Temple and Schur bounds for V₂Cr₂ as a cubane

Sites 1, 4 are V⁴⁺ (s = 1/2); sites 2, 3 are Cr³⁺ (s = 3/2). H = Σ J Sᵢ·Sⱼ over 6 bonds (model values, cm⁻¹):
J = 120 on 1–4
J = 25 on 1–2
J = 24 on 3–4
J = 20 on 2–4
J = 16 on 1–3
J = 12 on 2–3
Bound E(S), the lowest energy of total spin S, and find the ground state's spin.

Bounds are rounded outwards (lower ones down, upper ones up), and the squared elements w and the terms of Schur's sum are rounded up. Errors and differences come from the printed numbers.

With S(…) summing spins, H is H₀ = 120 S₁·S₄ + 12 S₂·S₃ + 20 S(1,4)·S(2,3) plus V = 5 S₁·S₂ − 4 S₁·S₃ + 4 S₃·S₄. If S(1,4) and S(2,3) have spins a and b, H₀ has Kambe's levels ε = 50 a(a+1) − 4 b(b+1) + 10 S(S+1) − 135. Piece by piece,
  5 S₁·S₂ ≥ −5×(1/2)×(3/2 + 1) = −6.25
  −4 S₁·S₃ ≥ −4×(1/2)×(3/2) = −3
  4 S₃·S₄ ≥ −4×(1/2)×(3/2 + 1) = −5
So V ≥ −6.25 − 3 − 5 = −14.25.

By Weyl, a sector's nth level is at least its nth ε − 14.25; ρ is this bound for n = 2. Its first Kambe state has ⟨H⟩ = η ≥ E, where each bond of V adds J × projection factors × the dot product of the groups it joins. V's squared elements w to other states follow from 6j symbols, and only nonzero ones are listed. Temple gives E ≥ η − Σw/(ρ − η) if η < ρ. The Schur complement gives E ≥ L if L < ρ and Σ w/(ε − 14.25 − L) ≤ η − L.

S = 1, 4 multiplets: (a, b) = (0, 1) at ε = −123, (1, 2) at −39, (1, 1) at −23, (1, 0) at −15.
  η = −123 + 0 + 0 + 0 = −123, and ρ = −53.25.
  To (1, 2) at −39: w = (5 + 4 + 4)²×1/2 = 84.5
  To (1, 1) at −23: w = (5 − 4 − 4)²×1/8 = 1.125
  To (1, 0) at −15: w = (5 + 4 + 4)²×5/16 < 52.82
  Temple: E ≥ −123 − 138.445/69.75 ≥ −124.99.
  Schur: L = −124.75 works, as 84.5/71.5 + 1.125/87.5 + 52.82/95.5 ≤ 1.182 + 0.013 + 0.554 = 1.749 ≤ 1.75.

S = 0, 2 multiplets: (a, b) = (0, 0) at ε = −135, (1, 1) at −43.
  η = −135 + 0 + 0 + 0 = −135, and ρ = −57.25.
  To (1, 1) at −43: w = (5 + 4 + 4)²×15/16 < 158.5
  Temple: E ≥ −135 − 158.5/77.75 ≥ −137.04.
  Schur: L = −136.99 works, as 158.5/79.74 ≤ 1.988 ≤ 1.99.

Diagonalization certifies −124.528 ≤ E(1) ≤ −124.527. Errors from that upper end, relative to η − E ≈ −123 + 124.527 = 1.527, with Schur and Ritz keeping the lowest Kambe states exactly:
  Weyl: ≥ −137.25 (833%)
  Temple: ≥ −124.99 (30%)
  1 state: ≥ −124.75 (15%), ≤ −123 (100%)
  2 states: ≥ −124.607 (5.2%), ≤ −124.03 (33%)
  3 states: ≥ −124.598 (4.6%), ≤ −124.05 (31%)

For other spins Weyl gives E(2) ≥ −113.25 from (0, 2), E(3) ≥ −77.25 from (0, 3), E(4) ≥ 102.75 from (1, 3). So S = 0 is lowest, by between −124.528 + 135 = 10.472 and −124.527 + 136.99 = 12.463 cm⁻¹.